An acceptor in a spherical valence band in an exchange field

The Luttinger parameters are γ₁ = 1 and γ₂ = γ₃ = 0.35. With spin-3/2 matrices J, in effective atomic units, H = 0.9375p² − 0.35(p·J)² − 0.05J_z − 1/r. Enclose E, the lowest level with F_z = L_z + J_z = 3/2 and even parity, in the 3D continuum.

Bounds are rounded outwards (lower ones down, upper ones up), and each ε up to which W ≥ 0 is proved is rounded down. Gaps and percentages come from the printed numbers.

The bands' inverse masses are 0.3 and 1.7. At p = 0 the states J_z = 3/2, 1/2, −1/2, −3/2 have energies −0.075, −0.025, 0.025 and 0.075, so the lowest edge is E₀ = −0.075. The kinetic energy is ½p·Gp for a 12×12 matrix G, whose symmetric choice has eigenvalues −0.4 (×4), 1.35 (×6) and 2.75 (×2). The momenta commute, so 0.7iε_abc J_c can be added to G_ab for free, which makes them 0.3 (×10) and 4.5 (×2).

The kinetic energy is at least 0.15p², and the sector's lowest Coulomb level has n = 1, so E ≥ −1/(2·0.3·1²) − 0.075 ≥ −1.7417. From above, the trial function e^(−λr) with nℓ, m, spin = 1s, 0, 3/2 has ⟨H⟩ = 0.5λ² − λ − 0.075, and λ = 1 gives E ≤ −0.575.

To prove E ≥ ε, show that H − ε has no negative eigenvalue. For a share t of the kinetic energy, write H − ε = [t(p² + λ²)/2 − 1/r] + W. The bracket is diagonal in the Sturmians, which are Coulomb functions with the common exponent λ and ⟨1/r⟩ = 1. Its entries are tλn − 1, with n = radial nodes + ℓ + 1, so only the first few are negative. W is a sum of squares ‖Xψ‖². Projecting each Xψ on a few Sturmians can only lower it, and leaves a finite matrix (Bazley–Fox).

Take t = 0.29, λ = 2.65 and ε = −1.0933, so that W = ½p·(G − 0.29)p + diag(0.0000375, 0.0500375, 0.1000375, 0.1500375). Drop the last term, which is positive. Let c₁ to c₁₀ be ψ's coefficients on (nℓ, m, spin) = (1s, 0, 3/2), (2s, 0, 3/2), (3s, 0, 3/2), (3d, 2, −1/2), (3d, 1, 1/2), (3d, 0, 3/2), (4s, 0, 3/2), (4d, 2, −1/2), (4d, 1, 1/2), (4d, 0, 3/2). The bracket is nonnegative on all others, and on these it gives
  −0.2315c₁² + 0.537c₂² + 1.3055c₃² + 1.3055c₄² + 1.3055c₅² + 1.3055c₆² + 2.074c₇² + 2.074c₈² + 2.074c₉² + 2.074c₁₀².
Projected on n ≤ 3, the term in p·(G − t)p adds
  0.8467(c₁ + (√2/3)c₂ − (√3/3)c₃ + 1.138c₄ − 1.138c₅ + (70√6/213)c₆ − (1/3)c₇ + 0.4648c₈ − 0.4648c₉ + 0.3286c₁₀)²
  + 0.9408(c₂ − (√2/2)c₇ + (70/71)c₈ − (70/71)c₉ + (35√2/71)c₁₀)²
  + 0.03158(c₄ − (70/141)c₅ + (35√2/141)c₆ + (√6/6)c₈ − 0.2027c₉ + 0.1433c₁₀)²
  + 0.02379(c₅ − 0.2346c₆ + (√6/6)c₉ − 0.09577c₁₀)²
  + 0.01854(c₆ + (√6/6)c₁₀)²
  + 0.02631(c₈ − (70/141)c₉ + (35√2/141)c₁₀)²
  + 0.01983(c₉ − 0.2346c₁₀)²
  + 0.01545(c₁₀)².
The sum has the diagonal 0.615, 1.67, 1.59, 2.43, 2.43, 1.88, 2.64, 3.20, 3.20, 2.65. Eliminating c₁₀ down to c₁ gives the pivots 2.65, 2.97, 2.71, 2.32, 1.82, 2.05, 1.79, 1.40, 0.957, 0.019. With no negative pivots, E ≥ −1.0933.

Now every square is projected on n ≤ N + 1 and ℓ ≤ max ℓ + 1. The upper bound is Rayleigh–Ritz's on n ≤ N, with its own λ, and both are checked in interval arithmetic.
N | max ℓ | functions | λ | t | lower | upper | gap/binding | seconds, given λ
1 | 0 | 1 | 2.6 | 0.292 | −1.068 | −0.57 | 0.54 | 0.04
2 | 1 | 2 | 2.5 | 0.298 | −1.042 | −0.57 | 0.52 | 0.04
3 | 2 | 6 | 2.5 | 0.297 | −1.006 | −0.962 | 0.048 | 0.04
5 | 4 | 18 | 2.5 | 0.29 | −0.9972 | −0.9854 | 0.013 | 0.05
7 | 5 | 34 | 2.5 | 0.29 | −0.9938 | −0.9888 | 0.0055 | 0.05
10 | 6 | 74 | 2.5 | 0.29 | −0.9920 | −0.99018 | 0.0020 | 0.06
14 | 7 | 122 | 2.5 | 0.29 | −0.99118 | −0.99052 | 7.2e-4 | 0.09
20 | 8 | 242 | 2.5 | 0.29 | −0.99085 | −0.990616 | 2.6e-4 | 0.2
28 | 10 | 442 | 2.5 | 0.29 | −0.990717 | −0.990630 | 9.5e-5 | 0.5
36 | 12 | 698 | 2.5 | 0.29 | −0.990675 | −0.990633 | 4.6e-5 | 1
The binding energy obeys 0.915633 ≤ E₀ − E ≤ 0.915675, and relative gaps use its lower end. The earlier lower bounds fall short of the best upper one by 82% (heaviest mass) and 11% (the worked projection).

Keeping only the lowest angular momenta, at N = 20 and the same λ, with t searched afresh:
max ℓ | its weight in ψ at N = 36 (uncertified) | lower | upper
0 | 0.78549 | −1.006 | −0.57
2 | 0.21449 | −0.99085 | −0.99056
4 | 1.6e-5 | −0.99085 | −0.990616
6 | 7.1e-12 | −0.99085 | −0.990616

At N = 20 and λ = 2.5, a small t leaves more Sturmians with tλn < 1, and a large t makes W ≥ 0 fail sooner:
t | 1/(tλ) | W ≥ 0 is proved up to ε = | lower
0.03 | 13.3 | −0.1688 | none found
0.07 | 5.71 | −0.2938 | −0.9935
0.2 | 2.00 | −0.7000 | −0.99118
0.29 | 1.38 | −0.9813 | −0.99085

The best Ritz function's moments (uncertified), with the first trial's in brackets, are ⟨1/r⟩ ≈ 1.86 (1.00), ⟨r⟩ ≈ 0.872 (1.50), ⟨p²⟩ ≈ 5.14 (1.00), ⟨J_z⟩ ≈ 1.25 (1.50) and ⟨J_z²⟩ ≈ 1.92 (2.25).

Other levels, bounded the same way:
sector | level | lower | upper | level − E ≥ | ≤
F_z = 1/2, even | 1 | −0.94975 | −0.94962 | 0.04088 | 0.04106
F_z = 3/2, odd | 1 | −0.43621 | −0.43619 | 0.55442 | 0.55449
F_z = 1/2, odd | 1 | −0.40664 | −0.40662 | 0.58399 | 0.58406

The sector's lowest level of H + gJ_z is concave in g, and its slope is the mean ⟨J_z⟩. So the chords between lower bounds at ±g and E ≤ −0.990633 enclose that mean.
g | lower at g | lower at −g | mean ≥ | ≤
0.01 | −0.978162 | −1.003229 | 1.247 | 1.260
0.002 | −0.988169 | −0.993183 | 1.232 | 1.275
0.0002 | −0.990425 | −0.990925 | 1.04 | 1.46